Metropolis dynamics of the ferromagnetic Ising chain in a field

Each site of an infinite chain has a spin + or −. A configuration's weight has a factor 4 for each pair of equal neighbours and 2 for each + spin. Each site flips at the rate min(1, new weight/old weight). Bound the generator's gap Δ in equilibrium.

All bounds are rounded outwards (lower ones down, upper ones up). The percentage width comes from the printed bounds, as does the percentage after “at least”, which is rounded down.

Minus the generator is H = Σhᵢ, where hᵢ flips site i (the dot), and is a projector times the sum g of its two rates:
context | + → − | − → + | g
+·+ | 1/32 | 1 | 33/32
+·− −·+ | 1/2 | 1 | 3/2
−·− | 1 | 1/8 | 9/8

Path coupling gives Δ ≥ κ if a one-site difference between two copies always heals faster, by κ, than it spreads. It spreads to a neighbour at the difference of that neighbour's two flip rates. The worst contexts, one for each net rate:
context | healing rate | spreading rates at offsets −1,1 | net
−+·−− | 3/2 | 1/2, 7/8 | 1/8
++·++ | 33/32 | 15/32, 15/32 | 3/32
++·+− | 33/32 | 15/32, 1/2 | 1/16
−+·+− | 33/32 | 1/2, 1/2 | 1/32
−−·−− | 9/8 | 7/8, 7/8 | −5/8
So it fails.

On 2 free sites (in parentheses) between fixed ones, the nonzero blocks of H are
+(++,+−,−+,−−)+: [[2,−1,−1,0], [−32,48,0,−16], [−32,0,48,−16], [0,−32,−32,64]]/32, characteristic polynomial x(2x − 3)(32x² − 114x + 69), eigenvalues 0, (57 − √1041)/32, 3/2, (57 + √1041)/32
+(++,+−,−+,−−)− (and 1 more with this spectrum): [[17,−16,−1,0], [−32,48,0,−16], [−32,0,64,−32], [0,−32,−4,36]]/32, characteristic polynomial x(512x³ − 2640x² + 4218x − 1995), eigenvalues 0, 0.853, 1.90, 2.40
−(++,+−,−+,−−)−: [[8,−4,−4,0], [−8,16,0,−8], [−8,0,16,−8], [0,−1,−1,2]]/8, characteristic polynomial x(x − 2)(4x² − 13x + 6), eigenvalues 0, (13 − √73)/8, 2, (13 + √73)/8

On 3 free sites, the nonzero blocks of H are
+(+++,++−,+−+,+−−,−++,−+−,−−+,−−−)+: [[3,−1,−1,0,−1,0,0,0], [−32,49,0,−16,0,−1,0,0], [−32,0,64,−16,0,0,−16,0], [0,−32,−32,80,0,0,0,−16], [−32,0,0,0,49,−1,−16,0], [0,−32,0,0,−32,96,0,−32], [0,0,−32,0,−32,0,80,−16], [0,0,0,−32,0,−4,−32,68]]/32, eigenvalues 0, 0.635, 1.16, 1.65, 2.02, …
+(+++,++−,+−+,+−−,−++,−+−,−−+,−−−)− (and 1 more with this spectrum): [[18,−16,−1,0,−1,0,0,0], [−32,49,0,−16,0,−1,0,0], [−32,0,80,−32,0,0,−16,0], [0,−32,−4,52,0,0,0,−16], [−32,0,0,0,64,−16,−16,0], [0,−32,0,0,−32,96,0,−32], [0,0,−32,0,−32,0,96,−32], [0,0,0,−32,0,−4,−4,40]]/32, eigenvalues 0, 0.599, 1.30, 1.70, 2.07, …
−(+++,++−,+−+,+−−,−++,−+−,−−+,−−−)−: [[33,−16,−1,0,−16,0,0,0], [−32,64,0,−16,0,−16,0,0], [−32,0,96,−32,0,0,−32,0], [0,−32,−4,68,0,0,0,−32], [−32,0,0,0,64,−16,−16,0], [0,−32,0,0,−32,96,0,−32], [0,0,−4,0,−32,0,68,−32], [0,0,0,−4,0,−4,−4,12]]/32, eigenvalues 0, 0.377, (33 − √129)/16, 1.76, 2.26, …

A short certificate, checked exactly, is M = 0.5{h₁,h₂} + 0.5{h₂,h₃} + {h₁,h₃} + ΣᵢΣ_P aᵢ(P) g(P) Pᵢ ≥ 0, where h = Σg(P) P, with one projector P for each context:
context | g | a₁, a₂, a₃ | g − Σa
+·+ | 33/32 | 0.45, 0, 0.39 | 0.19125
+·− | 3/2 | 0.15, 0.6, 0.56 | 0.19
−·+ | 3/2 | 0.55, 0.6, 0.16 | 0.19
−·− | 9/8 | 0, 0.9, 0.03 | 0.195
The anticommutators have total weight 1 at each distance up to 2, as in H², and farther terms commute and have products ≥ 0. So the translates of M add up to at most H² − 0.19H, and Δ ≥ 0.19.

The transfer matrix on +, − is [[8,1], [2,4]]. From x² − 12x + 30 = 0 its top eigenvalue is 6 + √6, with left vector (1, 0.2247) and right (1, 0.4495). Unrounded, these give P(++) = 0.860, P(+−) = 0.0483, P(−+) = 0.0483, P(−−) = 0.0434.

Upper bounds. A test function Σₓe^(ikx)uₓ gives Δ ≤ f/S, its Dirichlet form over its variance, per site. Below, [w] is 1 where the string w occurs and 0 elsewhere. For u = spin at k = 0, f sums probability × rate × |change|² over one direction of each move that contributes: +(−→+) 0.0483 × 1 × 4; −(−→+)+ 0.0229 × 1 × 4; −(−→+)− 0.0206 × 1/8 × 4. S is the Fourier sum of the covariances at all distances, and both come from unrounded values. The best few distinct bounds from each length of string, with k the best multiple of π/2 or π/3 for each u:
u | mean | covariance at distance 0, 1, … | k | S | f | Δ ≤
spin | 0.816 | 0.333, 0.140, 0.0589 | 0 | 0.816 | 0.295 | 0.362
[++] | 0.860 | 0.120, 0.0747, 0.0314 | 0 | 0.3781 | 0.1475 | 0.391
[−−] | 0.0434 | 0.0415, 0.0187, 0.00785 | 0 | 0.106 | 0.0560 | 0.529
[+++] | 0.814 | 0.151, 0.108, 0.0670 | 0 | 0.5982 | 0.2589 | 0.433
[−−−] | 0.0206 | 0.0201, 0.00931, 0.00419 | 0 | 0.0532 | 0.0327 | 0.615
[++++] | 0.771 | 0.177, 0.136, 0.0968, 0.0600 | 0 | 0.8485 | 0.3989 | 0.471
Optimizing u on 2, 3, 4, 7, 9 sites (2, 4, 8, 64, 256 parameters, 0.9 s) gives Δ ≤ 0.361, 0.3529, 0.3498, 0.3479, 0.3478 at k = 0.

Lower bounds. Let εₘ be the least nonzero level of m consecutive terms with the worst fixed boundary. Terms more than 1 apart commute, so their products are ≥ 0, and ‖h‖ ≤ 3/2. Squaring the block and adding its translates, as Knabe did, then gives Δ ≥ (mεₘ − 3/2)/(m − 1). Gosset and Mozgunov's weights j(m + 1 − j) on the terms give (75/77)(ε₈ − 1/10) at m = 8. More flexibly, a semidefinite program makes Σᵢⱼhᵢhⱼ/(m − |i − j|) − γΣhᵢ/m + Y⊗1 − 1⊗Y ≥ 0 on the block, where Y acts on the excited states of m − 1 terms, within each class of strings that they connect. Over all translates Y cancels and only distant products are missing, so H² ≥ γH and Δ ≥ γ.
m | largest matrix | εₘ ≥ | that boundary | Knabe | Gosset–Mozgunov | unknowns in Y | γ | seconds
2 | 4 | 0.5569 | −…− | none | none | 4 | 0.0947 | 0.03
3 | 8 | 0.3766 | −…− | none | none | 24 | 0.207 | 0.03
4 | 16 | 0.3145 | −…− | none | 0.0172 | 112 | 0.280 | 0.05
5 | 32 | 0.2953 | −…− | none | 0.0886 | 480 | 0.323 | 0.2
6 | 64 | 0.2934 | −…− | 0.0520 | 0.1376 | 1984 | 0.3395 | 3
7 | 128 | 0.2982 | −…− | 0.0979 | 0.1732 | 8064 | 0.3449 | 103
8 | 256 | 0.3051 | −…− | 0.1344 | 0.199 | – | not run | 0.2

What mattered at m = 6. Each version of that inequality is limited by a worst block state (uncertified), whose products at distance 0, 1, … add up to about the best γ, in units of its energy. With Y = 0 it has 5, 18, 27, 27, 18, 5% of its energy on successive terms, whereas Y forces equal shares.
version | % of its energy in the leading contexts | products by distance | γ
Y = 0 | +·−: 34, −·+: 34, −·−: 24, +·+: 8 | 1.3698, −1.3176, 0.0315, 0.0095, 0.0021, 0.0002 | 0.0955
no products beyond distance 1 | −·−: 44, +·−: 26, −·+: 26, +·+: 4 | 1.318, −1.209 | 0.109
full | +·+: 33, +·−: 29, −·+: 29, −·−: 9 | 1.310, −1.012, 0.023, 0.010, 0.005, 0.004 | 0.3395

So 0.3449 ≤ Δ ≤ 0.3478, a width of 0.83% of the upper bound. The level ε₈ ≤ 0.3052, with 3, 10, 17, 20, 20, 17, 10, 3% of its energy on successive terms, lies at least 11% below Δ: the ends put it inside the bulk gap.